Testing six moments of three qubits

X, Y, Z are Pauli matrices. Does any state have these means?
  (a) ⟨X₂⟩ = −0.7, ⟨X₃⟩ = 0.5, ⟨X₂X₃⟩ = −0.7, ⟨X₁Y₂Y₃⟩ = 0, ⟨X₁Z₂Z₃⟩ = −0.1, ⟨Z₁Y₂Y₃⟩ = 0.7
  (b) ⟨X₂⟩ = 0.7, ⟨X₃⟩ = −0.1, ⟨X₂X₃⟩ = 0.6, ⟨X₁Y₂Y₃⟩ = 0, ⟨X₁Z₂Z₃⟩ = −0.5, ⟨Z₁Y₂Y₃⟩ = −0.5
  (c) ⟨X₂⟩ = −0.5, ⟨X₃⟩ = −0.5, ⟨X₂X₃⟩ = 0.1, ⟨X₁Y₂Y₃⟩ = 0.2, ⟨X₁Z₂Z₃⟩ = 0, ⟨Z₁Y₂Y₃⟩ = −0.8
  (d) ⟨X₂⟩ = −0.1, ⟨X₃⟩ = 0, ⟨X₂X₃⟩ = 1, ⟨X₁Y₂Y₃⟩ = 0.2, ⟨X₁Z₂Z₃⟩ = 0, ⟨Z₁Y₂Y₃⟩ = −0.7

(a) For A = x₁·X₁Z₂ + x₂·iZ₁Y₂ + x₃·Z₃ + x₄·iY₃ + x₅·iX₂Y₃ with real x, every state has ⟨A†A⟩ = xᵀMx ≥ 0. Here Mᵢⱼ is the real part of ⟨Oᵢ†Oⱼ⟩, for the operators O in A:
  M₁₁ = 1; M₁₂ = 0; M₁₃ = ⟨X₁Z₂Z₃⟩; M₁₄ = 0; M₁₅ = −⟨X₁Y₂Y₃⟩
  M₂₂ = 1; M₂₃ = 0; M₂₄ = ⟨Z₁Y₂Y₃⟩; M₂₅ = 0
  M₃₃ = 1; M₃₄ = ⟨X₃⟩; M₃₅ = ⟨X₂X₃⟩
  M₄₄ = 1; M₄₅ = ⟨X₂⟩
  M₅₅ = 1
With the given numbers, M = [[1, 0, −0.1, 0, 0], [0, 1, 0, 0.7, 0], [−0.1, 0, 1, 0.5, −0.7], [0, 0.7, 0.5, 1, −0.7], [0, 0, −0.7, −0.7, 1]]. No principal 2 × 2 minor is negative. Completing squares,
  10xᵀMx = (1/10)(10x₁ − x₃)² + (1/10)(10x₂ + 7x₄)² + (1/10)(−7x₃ − 7x₄ + 10x₅)² + (1/20)(x₃ + 2x₄)² + (99/20)x₃².

No square has a negative coefficient, which proves nothing by itself. But the means are those of |↑↑↑⟩ + |↑↑↓⟩ − |↑↓↓⟩ + 3|↓↑↓⟩ − 2|↓↓↑⟩ − 2|↓↓↓⟩ (with Z = 1 on ↑), of squared norm 20.

(b) With the given numbers, M = [[1, 0, −0.5, 0, 0], [0, 1, 0, −0.5, 0], [−0.5, 0, 1, −0.1, 0.6], [0, −0.5, −0.1, 1, 0.7], [0, 0, 0.6, 0.7, 1]]. Completing squares,
  10xᵀMx = (5/2)(2x₁ − x₃)² + (5/2)(2x₂ − x₄)² + (1/10)(6x₃ + 7x₄ + 10x₅)² + (13/5)(−2x₃ + x₄)² − (13/2)x₃².

The squared forms are independent, so a negative coefficient makes xᵀMx negative for some x, and no state has these means. For example, A = X₁Z₂ + iZ₁Y₂ + 2Z₃ + 2iY₃ − 2iX₂Y₃ demands 14 + 4⟨X₁Z₂Z₃⟩ + 4⟨X₁Y₂Y₃⟩ + 4⟨Z₁Y₂Y₃⟩ + 8⟨X₃⟩ − 8⟨X₂X₃⟩ − 8⟨X₂⟩ ≥ 0, but 14 + 4·(−0.5) + 4·(−0.5) + 8·(−0.1) − 8·0.6 − 8·0.7 = −1.2.

(c) With the given numbers, M = [[1, 0, 0, 0, −0.2], [0, 1, 0, −0.8, 0], [0, 0, 1, −0.5, 0.1], [0, −0.8, −0.5, 1, −0.5], [−0.2, 0, 0.1, −0.5, 1]]. Completing squares,
  10xᵀMx = (2/5)(5x₁ − x₅)² + (2/5)(5x₂ − 4x₄)² + (1/10)(10x₃ − 5x₄ + x₅)² + (1/110)(11x₄ − 45x₅)² − (98/11)x₅².

No state has these means: A = 2iZ₁Y₂ + Z₃ + 2iY₃ + iX₂Y₃ demands 10 + 8⟨Z₁Y₂Y₃⟩ + 4⟨X₃⟩ + 2⟨X₂X₃⟩ + 4⟨X₂⟩ ≥ 0, but 10 + 8·(−0.8) + 4·(−0.5) + 2·0.1 + 4·(−0.5) = −0.2.

(d) With the given numbers, M = [[1, 0, 0, 0, −0.2], [0, 1, 0, −0.7, 0], [0, 0, 1, 0, 1], [0, −0.7, 0, 1, −0.1], [−0.2, 0, 1, −0.1, 1]]. Completing squares,
  10xᵀMx = 10(x₃ + x₅)² + (2/5)(5x₁ − x₅)² + (1/10)(10x₂ − 7x₄)² + (1/510)(51x₄ − 10x₅)² − (152/255)x₅².

No state has these means: A = X₁Z₂ − 4Z₃ + iY₃ + 4iX₂Y₃ demands 34 − 8⟨X₁Z₂Z₃⟩ − 8⟨X₁Y₂Y₃⟩ − 8⟨X₃⟩ − 32⟨X₂X₃⟩ + 8⟨X₂⟩ ≥ 0, but 34 − 8·0.2 − 32 + 8·(−0.1) = −0.4.